Free energy of a lattice gas with plaquette interactions

Each site of the infinite square lattice is empty (0) or occupied (1). Every 2×2 block has Boltzmann weight 1 with no particle, one particle or just a pair along x; 2 with just a diagonal pair, three particles or four particles; and is otherwise forbidden. Bound κ = lim Z^(1/N), where Z sums these weights on a rectangle of N sites with free boundaries. The free energy per site is −kT ln κ.

Bounds are rounded outwards (lower ones down, upper ones up), and the gaps between them come from the printed numbers.

Let λₙ and μₙ be the growth factors of Z per row on an open strip and on a cylinder, with rows of n sites along x. Building Z column by column instead uses a matrix S that is symmetric, because the weights are mirror symmetric. Rayleigh's principle for S, with half of a strip as trial vector, gives κ^(n−m) ≥ λₙ/λₘ for odd m < n, and tr Sⁿ gives κⁿ ≤ μₙ for even n (Calkin–Wilf).

Each growth factor is the top eigenvalue of a transfer matrix T. Rows equivalent under spatial symmetry form one class. Entry (i, j) sums the weights of all rows of class j that can follow one of class i. Rows that are forbidden, or that nothing can follow, are left out.

Strip of 1, on 0, 1: T = [1 1; 1 1], so λ₁ = 2.
Strip of 2, on 00, 01, 11: T = [1 2 1; 1 2 2; 1 4 2] has the characteristic factor x³ − 5x² − 3x + 2, so λ₂ ≈ 5.4808.
Cylinder of 2, joined both ways round, on 00, 01, 11: T = [1 2 1; 1 4 4; 1 8 4] has the characteristic factor x³ − 9x² − 11x + 12, so μ₂ ≈ 9.9816.
Strip of 3, on 000, 001, 010, 011, 101, 111: T = [1 2 1 2 1 1; 1 1 2 4 0 2; 1 4 0 0 4 4; 1 4 0 4 4 4; 1 0 4 8 0 4; 1 4 4 8 4 4] maps (13, 18, 24, 32, 33, 45) to (215, 297, 397, 525, 545, 749), so 525/32 ≤ λ₃ ≤ 749/45. Numerically, λ₃ ≈ 16.523.
Cylinder of 3, on 000, 001, 011, 111: T = [1 3 3 1; 1 4 4 4; 1 4 16 8; 1 12 24 8] maps (1, 2, 5, 7) to (29, 57, 145, 201), so 57/2 ≤ μ₃ ≤ 145/5. Numerically, μ₃ ≈ 28.855.
Strip of 4, on 0000, 0001, 0010, 0011, 0101, 0110, 0111, 1001, 1011, 1111: T = [1 2 2 2 2 1 2 1 2 1; 1 1 3 3 2 2 4 0 2 2; 1 3 2 2 4 0 4 2 4 4; 1 3 2 2 4 4 8 2 4 4; 1 2 4 4 8 0 8 0 8 8; 1 4 0 8 0 0 0 4 16 8; 1 4 4 8 8 0 8 4 16 8; 1 0 4 4 0 4 8 0 0 4; 1 2 4 4 8 8 16 0 8 8; 1 4 8 8 16 8 16 4 16 8] maps (8, 11, 15, 20, 28, 26, 37, 15, 38, 53) to (400, 562, 765, 1017, 1418, 1304, 1884, 760, 1922, 2672), so 400/8 ≤ λ₄ ≤ 562/11. Numerically, λ₄ ≈ 50.644.
Cylinder of 4, on 0000, 0001, 0011, 0101, 0111, 1111: T = [1 4 4 2 4 1; 1 5 4 4 8 4; 1 4 12 0 16 8; 1 8 0 16 32 16; 1 8 16 16 48 16; 1 16 32 32 64 16] maps (14, 29, 49, 103, 136, 190) to (1266, 2615, 4414, 9286, 12246, 17086), so 17086/190 ≤ μ₄ ≤ 1266/14. Numerically, μ₄ ≈ 90.037.

Each eigenvalue lies between a Rayleigh quotient and the largest ratio (Tv)ᵢ/vᵢ of a positive vector (Collatz–Wielandt), and what follows uses those enclosures unrounded, or the exact values. The table skips some odd n, takes the best m, and gives the least gap so far in ln κ over the estimated entropy, Δ ≈ 0.473 per site.
n | m | κ ≥ | κ ≤ | gap/Δ | time
2 | 1 | 2.7403 | 3.1594 | 30% | <0.01 s
3 | 1 | 2.8742 | – | 20% | <0.01 s
4 | 3 | 3.0650 | 3.0804 | 1.1% | <0.01 s
5 | 3 | 3.0702 | – | 0.70% | <0.01 s
6 | 5 | 3.07722 | 3.07780 | 0.040% | <0.01 s
8 | 7 | 3.077617 | 3.077644 | 0.0019% | <0.01 s
10 | 9 | 3.0776298 | 3.0776315 | 0.00012% | 0.01 s
12 | 11 | 3.07763025 | 3.07763038 | 8.9×10⁻⁶% | 0.02 s
14 | 13 | 3.077630266 | 3.077630279 | 8.9×10⁻⁷% | 0.1 s

Parity matters here: μ₃^(1/3) = 3.067 is below κ. The trial vector may also weight the states 0, 1 along each side of the strip: (1, 2) lifts √(λ₃/λ₁) from 2.8742 to 3.0256, and (1, 2) lifts √(λ₅/λ₃) from 3.07025 to 3.07689. Strips and cylinders with rows along y give 3.077630 ≤ κ ≤ 3.077652 up to n = 10.

Altogether 1.1241599066 ≤ ln κ ≤ 1.1241599110. With all weights raised to the powers 1 ∓ 0.0002, μ₁₄ gives κ ≤ 3.077229326 and κ ≤ 3.078031294. As ln κ is convex in that power, chords to κ ≥ 3.077630266 bound its slope, the mean log weight per site: 0.651420 ≤ ⟨ln w⟩ ≤ 0.651479. So the entropy has 0.472680 ≤ ln κ − ⟨ln w⟩ ≤ 0.472740.